Borromean windows of AABC and its parts, in Gaussian wells

Particles move in the three-dimensional continuum at zero total momentum, with H = Σkᵢpᵢ² + gΣxᵢⱼ v(rᵢⱼ), p = −i∇ and v(r) = −exp(−r²). Here k = ħ²/2m is 1 for A, 1/3 for B and 1/4 for C, and x is 1.2 for AA, 1 for AB, 0.94 for AC and 0 for BC. Like particles are bosons. For AAB, AAC, ABC and AABC, numbered as written, bound the critical g above which H has negative spectrum. Which can be bound while none of their parts is?

Bounds are rounded outwards (lower ones down, upper ones up), which can only narrow a proved window. The table's ratios come from the printed bounds, and are also rounded outwards.

Counting nodes at zero energy shows that p² + gv first binds at g₀ ∈ [2.684, 2.6841]. So a pair binds at g₀(kᵢ + kⱼ)/x, which is in [4.473, 4.474] for AA, [3.578, 3.579] for AB and [3.569, 3.570] for AC.
If the kinetic energy T is at least Σaᵢⱼpᵢⱼ², with each pᵢⱼ conjugate to rᵢⱼ, then H ≥ 0 for g ≤ g₀ min(a/x). The naive shares (kᵢ + kⱼ)/(number of bodies − 1) drop each pair's overall motion, and Hall and Post's (kᵢ + kⱼ)(mᵢ + mⱼ)/Σm do not. Better still, take a simplex with squared edges Dᵢⱼ, put (Dⱼₗ − Dᵢₗ)/2Dᵢⱼ of each spectator's pₗ into pᵢⱼ, match T whenever pᵢ = −pⱼ and the rest vanish, and tune D until a is nearly proportional to x. Shares and their equations are exact rationals, used unrounded, and decimals of a/x are rounded down. In the other direction, a trial state has negative energy above g = ⟨T⟩/⟨−Σxv⟩.

AAB. For AA and AB, the naive a/x = (5/6, 2/3) gives 1.789, and Hall and Post's (2/3, 16/15) gives 1.789. Edges D₁₂ = 31 and D₁₃ = 23 give p₁₂ = (p₁ − p₂)/2 and p₁₃ = (p₁ − p₃)/2 − (4/23)p₂. Matching needs
a₁₂ + 0.9083 a₁₃ ≈ 2
(1/4) a₁₂ + 1.1063 a₁₃ ≈ 1.333
so T ≈ 1.139 p₁₂² + 0.9478 (p₁₃² + p₂₃²). Now a/x ≥ (0.9492, 0.9477), and nothing binds up to 2.543. A Gaussian with ⟨r²⟩ ≈ (3.63, 2.76) has ⟨T⟩ ≤ 2.251 and ⟨Σxv⟩ ≤ −0.6073, so its energy is negative from g = 3.707.

AAC. For AA and AC, the naive a/x = (5/6, 0.6648) gives 1.784, and Hall and Post's (5/9, 1.108) gives only 1.491. Edges D₁₂ = 21 and D₁₃ = 15 give p₁₂ = (p₁ − p₂)/2 and p₁₃ = (p₁ − p₃)/2 − (1/5)p₂. Matching needs
a₁₂ + (49/50) a₁₃ = 2
(1/4) a₁₂ + (109/100) a₁₃ = 5/4
so T = (191/169) p₁₂² + (150/169) (p₁₃² + p₂₃²). Now a/x ≥ (0.9418, 0.9442), and nothing binds up to 2.527. A Gaussian with ⟨r²⟩ ≈ (3.71, 2.73) has ⟨T⟩ ≤ 2.149 and ⟨Σxv⟩ ≤ −0.5822, so its energy is negative from g = 3.692.

ABC. For AB and AC, the naive a/x = (2/3, 0.6648) gives 1.784, and Hall and Post's (2/3, 0.8311) gives 1.789. Edges D₁₂ = 51, D₁₃ = 48 and D₂₃ = 52 give p₁₂ = (p₁ − p₂)/2 + (2/51)p₃, p₁₃ = (p₁ − p₃)/2 + (1/96)p₂ and p₂₃ = (p₂ − p₃)/2 − (3/104)p₁. Matching needs
a₁₂ + 0.2397 a₁₃ + 0.2797 a₂₃ ≈ 1.333
0.2123 a₁₂ + a₁₃ + 0.2220 a₂₃ ≈ 1.25
0.2908 a₁₂ + 0.2605 a₁₃ + a₂₃ ≈ 0.5833
so T ≈ 1.089 p₁₂² + 1.019 p₁₃² + 0.001411 p₂₃². Now a/x ≥ (1.088, 1.083), and nothing binds up to 2.906. A Gaussian with ⟨r²⟩ ≈ (3.07, 2.93, 3.15) has ⟨T⟩ ≤ 1.581 and ⟨Σxv⟩ ≤ −0.3732, so its energy is negative from g = 4.237.

AABC. For AA, AB and AC, the naive a/x = (5/9, 4/9, 0.4432) gives 1.189, and Hall and Post's (10/27, 16/27, 0.7387) gives only 0.994. Edges D₁₂ = 63, D₁₃ = 53, D₁₄ = 50 and D₃₄ = 46 give p₁₂ = (p₁ − p₂)/2, p₁₃ = (p₁ − p₃)/2 − (5/53)p₂ − (2/53)p₄, p₁₄ = (p₁ − p₄)/2 − (13/100)p₂ − (7/100)p₃ and p₃₄ = (p₃ − p₄)/2 − (3/92)(p₁ + p₂). Matching needs
a₁₂ + 0.7065 a₁₃ + 0.7938 a₁₄ ≈ 2
(1/4) a₁₂ + 1.1646 a₁₃ + 0.3285 a₁₄ + 0.2837 a₃₄ ≈ 1.333
(1/4) a₁₂ + 0.2924 a₁₃ + 1.1369 a₁₄ + 0.2185 a₃₄ ≈ 1.25
0.4274 a₁₃ + 0.3698 a₁₄ + a₃₄ ≈ 0.5833
so T ≈ 0.9094 p₁₂² + 0.7501 (p₁₃² + p₂₃²) + 0.7063 (p₁₄² + p₂₄²) + 0.001574 p₃₄². Now a/x ≥ (0.7578, 0.7500, 0.7513), and nothing binds up to 2.013. A Gaussian with ⟨r²⟩ ≈ (3.49, 2.95, 2.82, 2.60) has ⟨T⟩ ≤ 2.855 and ⟨Σxv⟩ ≤ −0.9723, so its energy is negative from g = 2.937.

Sums of correlated Gaussians (their number and time in brackets) give upper bounds. The last column is the critical g relative to the g at which one of the cluster's pairs first binds, so it is at most 1.
cluster | critical g ≥ | ≤, small basis | ≤, large basis | ratio
AAB | 2.543 | 3.040 (8, 0.1 s) | 3.027 (32, 0.8 s) | [0.710, 0.847]
AAC | 2.527 | 3.026 (8, 0.1 s) | 3.014 (32, 0.8 s) | [0.707, 0.845]
ABC | 2.906 | 3.369 (8, 0.08 s) | 3.329 (32, 0.4 s) | [0.814, 0.933]
AABC | 2.013 | 2.544 (10, 0.2 s) | 2.530 (48, 3.8 s) | [0.563, 0.709]
AAB is bound with no bound part for 3.027 < g ≤ 3.578. AAC is bound with no bound part for 3.014 < g ≤ 3.569. ABC is bound with no bound part for 3.329 < g ≤ 3.569. AABC has negative spectrum before any pair does, but AAC is only excluded up to 2.527, so which of them binds first is undecided.